A lower bound from overlapping impurity models for a 12-site piece of the triangular lattice in the Hubbard model

The sites, with one orbital each, lie on a triangular grid:

   1
 2   3   4   5
       6       7   8
         9  10  11
              12

The 17 nearest-neighbour bonds are 1–2–3–4–5, 7–8, 9–10–11–12, 1–3, 3–6, 4–6, 5–7, 6–9, 7–10, 7–11, 8–11 and 10–12. The Hamiltonian is H = −t Σ hᵢⱼ + U Σ nᵢ↑nᵢ↓, where hᵢⱼ = Σσ (c†ᵢσ cⱼσ + h.c.) hops along a bond. Here t = 1 and U = 4, so energies are in units of t.

We bound E₀, the lowest energy of this finite lattice model with eight electrons, by writing H as small impurity models plus free electrons.

Bounds are rounded outwards (lower ones down, upper ones up). Gaps and their percentages come from the printed numbers.

The one-electron levels are −3.139, −2.647, −1.334, −1.194, −0.295, −0.137, 1 (twice), 1.295, 1.485, 1.772 and 2.194, so eight free electrons close a shell below a gap of 0.899. The best determinant found, which breaks spin symmetry with |n↑ − n↓| up to 0.62, gives −11.486 and a Lanczos vector of spin 0 over 245,025 determinants gives E₀ ≤ −12.955. The difference, 1.469, serves as the correlation energy.

Let P be the spin-summed density matrix of free electrons at a temperature τ. For τ = 0.5, the best of seven tried for single sites, the chemical potential is −0.78 and the occupations, each rounded from its full value, are 1.98, 1.95, 1.51, 1.39, 0.55, 0.43, 0.06 (×2), 0.03, 0.02 and 0.01 (×2). In P, site i is tied to just one other orbital, its bath fᵢ ∝ Σ Pᵢⱼcⱼ over j ≠ i. Since 4n↑n↓ = 2(n − 1)² + 2(n − 1), we take from H, for each site, the two-orbital piece 2(nᵢ − 1)² − vΣσ(c†ᵢσfᵢσ + h.c.) + a(nᵢ − 1) + b(Σσ f†ᵢσfᵢσ − 1), with fᵢ normalized. What remains has no interaction, and the lowest energies of all the parts add up to a lower bound, although the fᵢ overlap. A piece's lowest energy is taken over all electron numbers. Below, fᵢ is row i of 100P, rounded and without its smallest entries, for the first of the equivalent sites; v, a and b are tuned; and the slack is the piece's mean in the symmetry-averaged trial state less its bound.

sites | fᵢ ∝ | v | a | b | energy ≥ | slack
1, 2 | 59c₂ + 49c₃ − 8c₅ − 8c₉ | 0.69 | 2.14 | 0.4 | −0.9738 | 0.071
3 | 49c₁ + 49c₂ + 41c₄ + 41c₆ + 6c₅ + 6c₉ − 3c₇ − 3c₁₀ | 0.97 | 1.89 | 0.33 | −1.4013 | 0.066
4, 6 | 49c₆ + 46c₅ + 41c₃ + 10c₇ + 7c₉ − 7c₁₀ − 6c₁₁ − 6c₁₂ | 0.63 | 1.96 | 0.36 | −0.8266 | 0.088
5, 9 | 46c₄ + 41c₇ + 10c₈ − 10c₁₂ − 9c₉ − 8c₁ − 8c₂ + 7c₆ + 6c₃ + 3c₁₁ | 0.4 | 1.92 | 0.21 | −0.4905 | 0.071
7, 10 | 46c₈ + 45c₁₁ + 41c₅ + 30c₁₀ + 10c₄ − 7c₆ + 7c₁₂ − 3c₃ | 0.69 | 1.92 | 0.4 | −0.9036 | 0.103
8, 12 | 46c₇ + 41c₁₁ + 10c₅ − 10c₉ + 7c₁₀ − 6c₆ | 0.36 | 2.02 | 0.18 | −0.4710 | 0.086
11 | 45c₇ + 45c₁₀ + 41c₈ + 41c₁₂ − 6c₄ − 6c₆ + 3c₅ + 3c₉ | 0.85 | 1.85 | 0.12 | −1.2446 | 0.082

The 12 pieces add up to at least −9.9769. H's one-body matrix less theirs has eigenvalues e = −3.7261, −3.1878, −2.4338, −2.4326, −2.4325, −2.4292, −2.4219, −2.1899, −1.8722, −1.6243, −1.4669 and −0.9928, and the remainder is Σ e(n − 1) over those orbitals, plus (U/2)(8 − 12) = −8. With 8 electrons Σ e(n − 1) is at least 3.649, so E₀ ≥ −8 + 3.649 − 9.9769 = −14.3279. The 12 pieces' slacks add up to 0.986, which is 72% of the 1.3729 between this and the upper bound. The pieces take so much hopping that the gap at the Fermi level shrinks from 0.899 to almost nothing in the remainder.

With P unrounded, τ sets how far the baths reach. A piece can also be a bond with its baths (orthogonalized to it and each other), any one-body terms and tuned shares of U. Each bound is found and verified in about 0.2 s for sites and 1.0 s for bonds, and gaps are shares of the correlation energy.

τ | neighbours' share of Σ Pᵢⱼ², i ≠ j | E₀ ≥ from 12 sites | gap | E₀ ≥ from 17 bonds | gap
0.1 | 82% | −14.673 | 117% | −13.803 | 58%
0.2 | 86% | −14.571 | 110% | −13.742 | 54%
0.3 | 91% | −14.432 | 101% | −13.677 | 49%
0.5 | 96% | −14.304 | 92% | −13.620 | 45%
0.7 | 98% | −14.370 | 96% | −13.597 | 44%
1 | 99% | −14.556 | 109% | −13.614 | 45%
2 | 99% | −14.768 | 123% | −13.718 | 52%

At τ = 0.7, the 26 connected triples with their baths (up to six orbitals, 64 s) give E₀ ≥ −13.213, a gap of 18%. Without baths, the bounds and gaps are −16.627 (250%) for sites, −15.662 (184%) for bonds, −14.805 (126%) for triples and −14.099 (78%) for connected sets of four. At best, −13.213 ≤ E₀ ≤ −12.955. At other U, the best of those temperatures give:

U | best determinant | E₀ ≤ | τ | E₀ ≥ from sites | gap | τ | E₀ ≥ from bonds | gap
0.5 | −15.9417 | −15.9739 | 0.1 | −16.0296 | 173% | 0.1 | −16.0005 | 83%
1 | −15.260 | −15.387 | 0.2 | −15.586 | 157% | 0.2 | −15.483 | 76%
2 | −13.904 | −14.389 | 0.3 | −14.989 | 124% | 0.5 | −14.679 | 60%
8 | −8.731 | −11.393 | 1 | −13.655 | 85% | 1 | −12.439 | 39%